Bounds on the spin states of a dimer of edge-sharing t₂g ions with three electrons

The cluster has six orbitals and three electrons, with model parameters in eV:
- ions A and B: orbitals xz, yz and xy at ε = 0, with xy raised by 0.3; U = 2.5, J = 0.5
Each atom has Σ εᵢnᵢ + U Σ nᵢ↑nᵢ↓, plus Kanamori's (U − 5J/2)nᵢnⱼ − 2J Sᵢ·Sⱼ + J(c†ᵢ↑c†ᵢ↓cⱼ↓cⱼ↑ + h.c.) for each pair of its orbitals. The hopping −t Σσ (c†ᵢσ cⱼσ + h.c.) has t = 1.4 for A(xy)–B(xy); t = −0.2 for A(xz)–B(yz) and A(yz)–B(xz).

E(S) is this finite model's lowest energy with total spin S, measured from 1 eV, the rounded minimum without hopping. Which spin is lowest, and how much of the Hilbert space does a proof need?

Bounds are rounded outwards (lower ones down, upper ones up). Unless stated otherwise, differences and percentages come from the printed numbers.

Write n(s) for an atom with n electrons and spin s. The atomic multiplets used below are
- A and B: 0(0) at 0; 1(1/2) at 0 and 0.3; 2(1) at 1 and 1.3; 2(0) at 2, 2.3, 2.341 and 3.759; 3(3/2) at 3.3; 3(1/2) at 4.717 and 5.883

Sort the states of spin S into classes by the multiplet on each atom, merging classes that differ by a symmetry of the bond pattern. If a state's parts have lengths xₖ, then ⟨H⟩ ≥ Σ fₖxₖ² − 2Σ τₖₗxₖxₗ, where fₖ is class k's atomic energy and τₖₗ, for l < k, is the norm of the hopping between two classes. So this comparison matrix's lowest eigenvalue bounds E(S) from below. H also conserves the parity of the electron count in each of {A(xz), B(yz)}, {A(yz), B(xz)} and {A(xy), B(xy)}, so each parity sector can have its own matrix, and E(S) is at least the least of their bounds. Numerically a lowest state lies in (even, odd, even) for S = 1/2 and (odd, odd, odd) for S = 3/2. There the matrix has eight classes for S = 1/2 and three classes for S = 3/2. Hopping within a class lowers f by the amount shown.

class | A B | f | τ to earlier rows, S = 1/2 | τ to earlier rows, S = 3/2 | x² at the bound, S = 1/2 | true weight
1 | 2(1) 1(1/2) | 0 | 0.100 within | no such state | 0.016 | 0.0005
2 | 2(1) 1(1/2) | 1 + 0.3 − 1 = 0.3 | no such state | – | – | –
3 | 2(1) 1(1/2) | 1.3 − 1 = 0.3 | no such state | 0.283 to 2, 1.40 within | – | –
4 | 2(1) 1(1/2) | 0.6 | 0.100 within | no such state | 0.534 | 0.569
5 | 2(0) 1(1/2) | 1 | 0.245 to 1, 0.200 within | no such state | 0.005 | 0.0001
6 | 2(0) 1(1/2) | 1.341 | 0.127 to 1, 1.17 to 4, 0.103 to 5, 0.0535 within | no such state | 0.178 | 0.173
7 | 2(0) 1(1/2) | 1.6 | 0.173 to 4, 0.675 to 6, 0.100 within | no such state | 0.096 | 0.088
8 | 3(3/2) 0(0) | 2.3 | no such state | 1.40 to 2, 0.283 to 3 | – | –
9 | 2(0) 1(1/2) | 2.759 | 0.118 to 1, 1.25 to 4, 0.0964 to 5, 0.0499 to 6, 0.724 to 7, 0.0465 within | no such state | 0.088 | 0.086
10 | 3(1/2) 0(0) | 3.717 | 0.213 to 1, 0.845 to 4, 0.174 to 5, 0.157 to 6, 0.488 to 7, 0.0118 to 9 | no such state | 0.029 | 0.028
11 | 3(1/2) 0(0) | 4.883 | 0.121 to 1, 1.49 to 4, 0.0985 to 5, 0.0677 to 6, 0.861 to 7, 0.175 to 9 | no such state | 0.054 | 0.055

With their entries unrounded, the matrices' lowest eigenvalues are at least −1.427 and −1.274. Next, keep all states below a cut in f. Alone they give an upper bound. Keeping their coupling to the rest, whose own block is replaced by floors from its comparison matrix, gives a lower bound. For S = 1/2 the cuts keep 18 and 52 of 70 states. The last row is a verified diagonalization, and the others took 0.1 s in all.

method | E(1/2) | E(3/2)
classes by charge alone | ≥ −1.676 | ≥ −1.669
classes by multiplet | ≥ −1.483 | ≥ −1.274
classes by multiplet and parity | ≥ −1.427 | ≥ −1.274
cut at 1 eV | [−1.408, −0.427] | [−1.274, −1.154]
cut at 3 eV | [−1.352, −0.940] | [−1.274, −1.273]
all states | [−1.3511, −1.3510] | [−1.2736, −1.2735]

For S = 1/2 the multiplet bound in the sector shown misses the last row's upper end by 0.076 eV, or 5.6% of |E(1/2)|, which measures the gain from hopping. Making the true state's couplings between classes all negative accounts for 39% of the unrounded slack; that part is interference around loops of classes. The ground state is a doublet, and the quartet is 77.4 to 77.6 meV higher. Given its upper bound, the rows down to classes by multiplet already exclude the other spin shown.

With every hopping scaled, the bound by multiplet and parity and a numerical eigenvector give these brackets.

factor | E(1/2) | E(3/2) | width/|E(1/2)|
0.25 | [−0.03180, −0.03088] | [−0.07262, −0.07261] | 3.0%
0.5 | [−0.403, −0.266] | [−0.46110, −0.46109] | 52%
1.5 | [−2.849, −2.731] | [−2.11698, −2.11697] | 4.3%
2 | [−4.321, −4.161] | [−2.97858, −2.97857] | 3.8%